Anticommutation bounds for the Γ model on a 10-site fragment of the honeycomb lattice

With Pauli matrices X, Y, Z on 10 sites, H is the sum of
−YᵢZⱼ − ZᵢYⱼ on i–j = 1–2, 3–4, 5–7, 8–9
−XᵢZⱼ − ZᵢXⱼ on i–j = 3–5, 4–6, 7–8
−XᵢYⱼ − YᵢXⱼ on i–j = 2–3, 6–8, 9–10
Bound its lowest eigenvalue E₀.

Bounds, including those on the stars' eigenvalues, are rounded outwards (lower ones down, upper ones up). Percentages come from the printed bounds.

The 20 terms alone give E₀ ≥ −20×1 = −20. If strings P anticommute in pairs, (Σ cP)² = Σ c². Split H into such groups, and add up their minima:
  −Y₁Z₂ ≥ −1
  −Z₁Y₂ ≥ −1
  −Y₃Z₄ − Z₃X₅ − Y₂X₃ ≥ −√3
  −Z₃Y₄ − X₃Z₅ − X₂Y₃ ≥ −√3
  −Y₅Z₇ − X₇Z₈ ≥ −√2
  −Z₅Y₇ − Z₇X₈ ≥ −√2
  −Y₈Z₉ − Y₉X₁₀ ≥ −√2
  −Z₈Y₉ − X₉Y₁₀ ≥ −√2
  −X₄Z₆ − X₆Y₈ ≥ −√2
  −Z₄X₆ − Y₆X₈ ≥ −√2
So E₀ ≥ −2×1 − 2×√3 − 6×√2 ≥ −13.950.

Halving some terms between two groups does better:
  −Y₁Z₂ − 0.5X₂Y₃ ≥ −√1.25
  −Z₁Y₂ − 0.5X₂Y₃ ≥ −√1.25
  −Y₃Z₄ − Z₃X₅ − Y₂X₃ ≥ −√3
  −Z₃Y₄ − Z₄X₆ ≥ −√2
  −Y₅Z₇ − X₃Z₅ ≥ −√2
  −Z₅Y₇ − X₇Z₈ ≥ −√2
  −0.5Y₈Z₉ − X₉Y₁₀ ≥ −√1.25
  −0.5Y₈Z₉ − Y₉X₁₀ ≥ −√1.25
  −Z₈Y₉ − Z₇X₈ − X₆Y₈ ≥ −√3
  −X₄Z₆ − Y₆X₈ ≥ −√2
So E₀ ≥ −4×√1.25 − 2×√3 − 4×√2 ≥ −13.594.

Or split H into stars, each with half of each of one site's bonds. Their lowest eigenvalues are at least −1 for {1,10}, −1.367 for {2,4,5,6,7,9} and −1.708 for {3,8}, so E₀ ≥ −13.618.

From above, take a stabilizer state with Y₁Z₂ = Z₁Y₂ = X₃Z₅ = Z₃X₅ = X₄Z₆ = Z₄X₆ = X₇Z₈ = Z₇X₈ = X₉Y₁₀ = Y₉X₁₀ = +1. The other 10 terms average 0, as each anticommutes with one of these (Y₃Z₄ with X₃Z₅, Z₃Y₄ with X₃Z₅, Y₅Z₇ with X₃Z₅, Z₅Y₇ with Z₃X₅, Y₈Z₉ with X₇Z₈, Z₈Y₉ with Z₇X₈, X₂Y₃ with Y₁Z₂, Y₂X₃ with Y₁Z₂, …). So E₀ ≤ −10×1 = −10.

Diagonalization certifies −12.01761 ≤ E₀ ≤ −12.01760. Relative to that upper bound, the groups are 13% off, the stars 13% and the stabilizer state 17%. A moment bound minimizes ⟨H⟩ requiring only ⟨O†O⟩ ≥ 0, for O in the span of 1 and:
  the 30 single Paulis (405 moments after symmetry): no gain over −20
  the 20 terms, knowing only which anticommute (Lovász): E₀ ≥ −13.530, 13% off
  the terms, with their true products (174 moments): E₀ ≥ −13.530, 13% off
  + all strings on a site or bond (3078 moments, 7 s): E₀ ≥ −12.390, 3.1% off
  + products of touching terms (4539 moments, 18 s): E₀ ≥ −12.192, 1.5% off

Uncertified means of each type of term:
term | Lovász | last relaxation | a ground state
YZ | 0.690 | 0.604 | 0.599
ZY | 0.690 | 0.635 | 0.621
XZ | 0.676 | 0.576 | 0.565
ZX | 0.676 | 0.611 | 0.607
XY | 0.659 | 0.588 | 0.582
YX | 0.659 | 0.638 | 0.625